Stark shift of trifluoroacetaldehyde at 10 kV/cm

Treat trifluoroacetaldehyde (SMILES O=CC(F)(F)F) as a rigid rotor with principal axes a, b and c, ignoring nuclear spin. Its calculated dipole (B3LYP/def2-SVPD) is 0.32 D along the a axis and 1.74 D along the b axis. With no angular momentum about the field, a state is a function of the field's direction n = (x, y, z) in the frame (a, b, c). In GHz, with its rounded rotational constants, a coupling of 0.5034 per D·kV/cm and L = −i n×∇ on the unit sphere,

H = 5.458 L_x² + 2.978 L_y² + 2.926 L_z² − 1.61x − 8.76y.

Bound its lowest eigenvalue E, and how well 10 kV/cm orients the dipole. All claims are about this model, not about experiment.

Bounds, including derived ones and any figure marked "at least", are rounded outwards (lower ones down, upper ones up), and the field term's minimum is rounded down. Gaps and percentages come from the printed bounds.

The field term alone gives E ≥ −8.90673. To use the kinetic energy, take Barta's bound E ≥ min Hψ/ψ with ψ = exp(k·n). The linear part of this local energy is (5.904k_x − 1.61)x + (8.384k_y − 8.76)y, when k_z = 0, and the rest is −5.458(n×k)_x² − 2.978(n×k)_y² − 2.926(n×k)_z². Cancelling the linear part, with k ≈ (0.273, 1.04, 0), proves E ≥ −6.18. The better choice k = (0.16, 0.7, 0) has

Hψ/ψ ≈ −0.6654x − 2.8912y − 1.4337x² + 0.6554xy − 0.0749y² − 2.7507z².

Add 2.751(x² + y² + z² − 1), which is zero, and complete the squares:

1.317(x + 0.2488y − 0.2526)² + 2.595(y − 0.5253)² + 0.0003432z² − 3.5509.

Done in exact fractions, this gives E ≥ −3.551.

From above, k = (0.2, 0.86, 0) has |⟨n⟩| = coth 2|k| − 1/(2|k|) = 0.493984, with |k| = 0.882950, and energy (0.493984/0.882950)(2.952·0.2² + 4.192·0.86² − 1.61·0.2 − 8.76·0.86). Hence E ≤ −2.594.

For a convergent ladder, keep the spherical harmonics up to J, and within the rest replace the field term by its minimum, about −8.90673. That lowers H and leaves only shell J + 1 coupled; higher shells lie above 2.926(J + 2)(J + 3) − 8.90673. At J = 0 the coupled levels solve E = −1.61²/[3(−3.003 − E)] − 8.76²/[3(−0.523 − E)], the rest of shell 1 lies at −0.471, and the bound is the least of all these.

J | lower | Ritz (upper) | gap/|E| | time
0 | −5.5 | 0 | 210% | 6 ms
1 | −2.71 | −2.46 | 9.5% | 7 ms
2 | −2.6208 | −2.6174 | 0.13% | 6 ms
3 | −2.620136 | −2.620116 | 0.00076% | 5 ms
4 | −2.6201329 | −2.6201328 | 3.8×10⁻⁶% | 6 ms

So the exponentials miss E by 36% from below and 1.0% from above, and the ladder passes them at J = 1 and J = 2. Second-order perturbation theory, −(1.61²/5.904 + 8.76²/8.384)/3 = −3.197, is too low by at least 0.57. Harmonic libration about the field, with quanta 7.220 and 9.787, gives half their sum less 8.90673, or −0.403, too high by at least 2.2. Taken alone, the dipole along a gives [−0.14379, −0.14378] and the dipole along b gives [−2.5243, −2.5242]; their sum is too low by at least 0.047.

E is concave in the field, and its slope against the relative field is −√(1.61² + 8.76²)⟨cos⟩, for the angle between dipole and field. At 9.9 and 10.1 kV/cm it is at least −2.57559 and −2.66492, against at most −2.62013 midway. So (−2.57559 + 2.62013)/0.01 ≤ √(1.61² + 8.76²)⟨cos⟩ ≤ (−2.62013 + 2.66492)/0.01, and for trifluoroacetaldehyde ⟨cos⟩ lies in [0.5000, 0.5029]. The last Ritz state has ⟨n⟩ = (0.118, 0.488, 0), uncertified, for a dipole along (0.181, 0.984, 0). The next eigenvalue of this H, 5.904 above E without a field, lies in [4.872237, 4.872239] by the last row's matrices, which is 7.49236 to 7.49238 above it.

Gaps and ratios use the printed bounds unless stated. Intermediate decimals and uncertified values are each rounded from full precision, but the libration estimate uses the printed ones. The comparisons with E use the table's best bounds, which are tighter than the worked exponentials'.